24 free fermions in a dodecomino

· A · · ·
· B C · ·
D E F G H
I J K L ·

A to L are unit squares. Spinless fermions fill the lowest 24 levels λₙ of the continuum −∇² in their union, which has hard walls. Bound each level and the total energy. Which particle numbers close a shell?

Bounds, including those on the gaps between levels, are rounded outwards (lower ones down, upper ones up). Gaps and percentages come from the printed bounds.

With area 12, the Li–Yau bound on the sum is 2π×24²/12 ≥ 301.5. Cutting the region into rectangles, and freeing each side that isn't entirely wall, lowers every level. A rectangle's levels are π² times the sum of (half-waves/length)² along x and y:

piece | size | hard on | levels/π²
AB | 1×2 | left, top | (1/2)² + (1/4)² = 5/16; (1/2)² + (3/4)² = 13/16; (1/2)² + (5/4)² = 29/16; (3/2)² + (1/4)² = 37/16; too high: (3/2)² + (3/4)² = 45/16
C | 1×1 | right, top | (1/2)² + (1/2)² = 1/2; (1/2)² + (3/2)² = 5/2; (3/2)² + (1/2)² = 5/2; too high: (3/2)² + (3/2)² = 9/2
DEFGIJKL | 4×2 | left, bottom | (1/8)² + (1/4)² = 5/64; (3/8)² + (1/4)² = 13/64; (5/8)² + (1/4)² = 29/64; (1/8)² + (3/4)² = 37/64; (3/8)² + (3/4)² = 45/64; (7/8)² + (1/4)² = 53/64; (5/8)² + (3/4)² = 61/64; (7/8)² + (3/4)² = 85/64; (9/8)² + (1/4)² = 85/64; (1/8)² + (5/4)² = 101/64; (3/8)² + (5/4)² = 109/64; (9/8)² + (3/4)² = 117/64; (5/8)² + (5/4)² = 125/64; (11/8)² + (1/4)² = 125/64; (7/8)² + (5/4)² = 149/64; (11/8)² + (3/4)² = 157/64; too high: (13/8)² + (1/4)² = 173/64
H | 1×1 | right, bottom, top | (1/2)² + 1 = 5/4; too high: (3/2)² + 1 = 13/4

Hard partitions raise every level:

piece | size | levels/π²
A, H | 1×1 | 1 + 1 = 2; too high: 1 + 2² = 5
BC | 2×1 | (1/2)² + 1 = 5/4; 1 + 1 = 2; (3/2)² + 1 = 13/4; too high: (1/2)² + 2² = 17/4
DEFGIJKL | 4×2 | (1/4)² + (1/2)² = 5/16; (1/2)² + (1/2)² = 1/2; (3/4)² + (1/2)² = 13/16; (1/4)² + 1 = 17/16; (1/2)² + 1 = 5/4; 1 + (1/2)² = 5/4; (3/4)² + 1 = 25/16; (5/4)² + (1/2)² = 29/16; 1 + 1 = 2; (1/4)² + (3/2)² = 37/16; (1/2)² + (3/2)² = 5/2; (3/2)² + (1/2)² = 5/2; (5/4)² + 1 = 41/16; (3/4)² + (3/2)² = 45/16; 1 + (3/2)² = 13/4; (3/2)² + 1 = 13/4; (7/4)² + (1/2)² = 53/16; (5/4)² + (3/2)² = 61/16; (1/4)² + 2² = 65/16; (7/4)² + 1 = 65/16; too high: (1/2)² + 2² = 17/4

Crouzeix–Raviart levels μₙ on triangles of diameter at most h give 1/λₙ ≤ 1/μₙ + (0.1893h)² (Liu). This proves λ₂₇ ≥ 36.3, which lets the Lehmann–Goerisch method turn 26 piecewise polynomial Ritz functions into lower bounds. Level by level, there are four lower bounds and two upper ones:

n | ≥ cut | ≥ enclosing 5×4 box | ≥ Liu | ≥ Lehmann | ≤ Ritz | ≤ partitioned
1 | 0.77 | 1.01 | 2.24 | 2.25848 | 2.25850 | 3.09
2 | 2.00 | 2.19 | 4.56 | 4.58610 | 4.58611 | 4.94
3 | 3.08 | 2.86 | 5.47 | 5.50350 | 5.50351 | 8.02
4 | 4.47 | 4.04 | 7.67 | 7.71811 | 7.71813 | 10.49
5 | 4.93 | 4.16 | 9.78 | 9.85519 | 9.85522 | 12.34
6 | 5.70 | 5.94 | 10.30 | 10.38373 | 10.38376 | 12.34
7 | 6.93 | 6.02 | 11.02 | 11.09589 | 11.09591 | 12.34
8 | 8.01 | 6.93 | 12.96 | 13.04161 | 13.04163 | 15.43
9 | 8.17 | 7.13 | 13.96 | 14.04672 | 14.04674 | 17.89
10 | 9.40 | 8.78 | 14.99 | 15.09141 | 15.09144 | 19.74
11 | 12.33 | 9.10 | 15.93 | 16.04598 | 16.04601 | 19.74
12 | 13.10 | 10.26 | 17.77 | 17.91040 | 17.91042 | 19.74
13 | 13.10 | 10.48 | 19.03 | 19.22232 | 19.22236 | 19.74
14 | 15.57 | 11.44 | 19.60 | 19.73920 | 19.73921 | 22.83
15 | 16.80 | 11.86 | 22.49 | 22.74381 | 22.74391 | 24.68
16 | 17.88 | 12.33 | 22.68 | 22.91523 | 22.91531 | 24.68
17 | 18.04 | 13.42 | 23.51 | 23.80830 | 23.80843 | 25.30
18 | 19.27 | 14.82 | 25.20 | 25.48111 | 25.48130 | 27.76
19 | 19.27 | 15.42 | 26.76 | 27.08700 | 27.08729 | 32.08
20 | 22.82 | 15.81 | 27.18 | 27.51282 | 27.51308 | 32.08
21 | 22.97 | 16.18 | 29.00 | 29.33225 | 29.33296 | 32.08
22 | 24.21 | 16.67 | 29.20 | 29.56169 | 29.56241 | 32.70
23 | 24.67 | 17.00 | 31.27 | 31.74911 | 31.75039 | 37.63
24 | 24.67 | 18.97 | 32.32 | 32.75145 | 32.75376 | 40.10

Below, bracketing sums the cut and partitioned columns, and the finer Liu row and the last row sum theirs. The other rows are separate runs. Rows with a polynomial degree use Lehmann–Goerisch and Ritz, on meshes that are plain or graded towards the re-entrant corners. Liu's totals are compared with the last upper bound.

method | size | total ≥ | total ≤ | gap/upper | time
bracketing | 4 and 4 pieces | 318 | 508 | 37% | –
Liu, h = 0.35 | 540 edges | 381.2 | – | 13% | 70 ms
Liu, h = 0.088 | 9072 edges | 434.8 | – | 1.1% | 1.5 s
degree 2 | 157 functions | no bound, as Ritz value 26 is 38.98 | 461.9 | – | 10 ms
degree 3 | 379 functions | 424 | 441 | 3.9% | 40 ms
degree 3, graded | 787 functions | 431.6 | 440.3 | 2.0% | 80 ms
degree 5, graded | 3431 functions | 439.4414 | 439.4478 | 0.0015% | 0.3 s

With λ₂₅ ≥ 34.99741, the lower bounds' mean spacing is 1.36. The widest proved gaps follow 14 particles (at least 3.00, or 2.2 spacings), one particle (at least 2.32, or 1.7 spacings) and 24 particles (at least 2.24, or 1.6 spacings). Even the narrowest, after 15 particles, is at least 0.17, so all 24 levels are simple.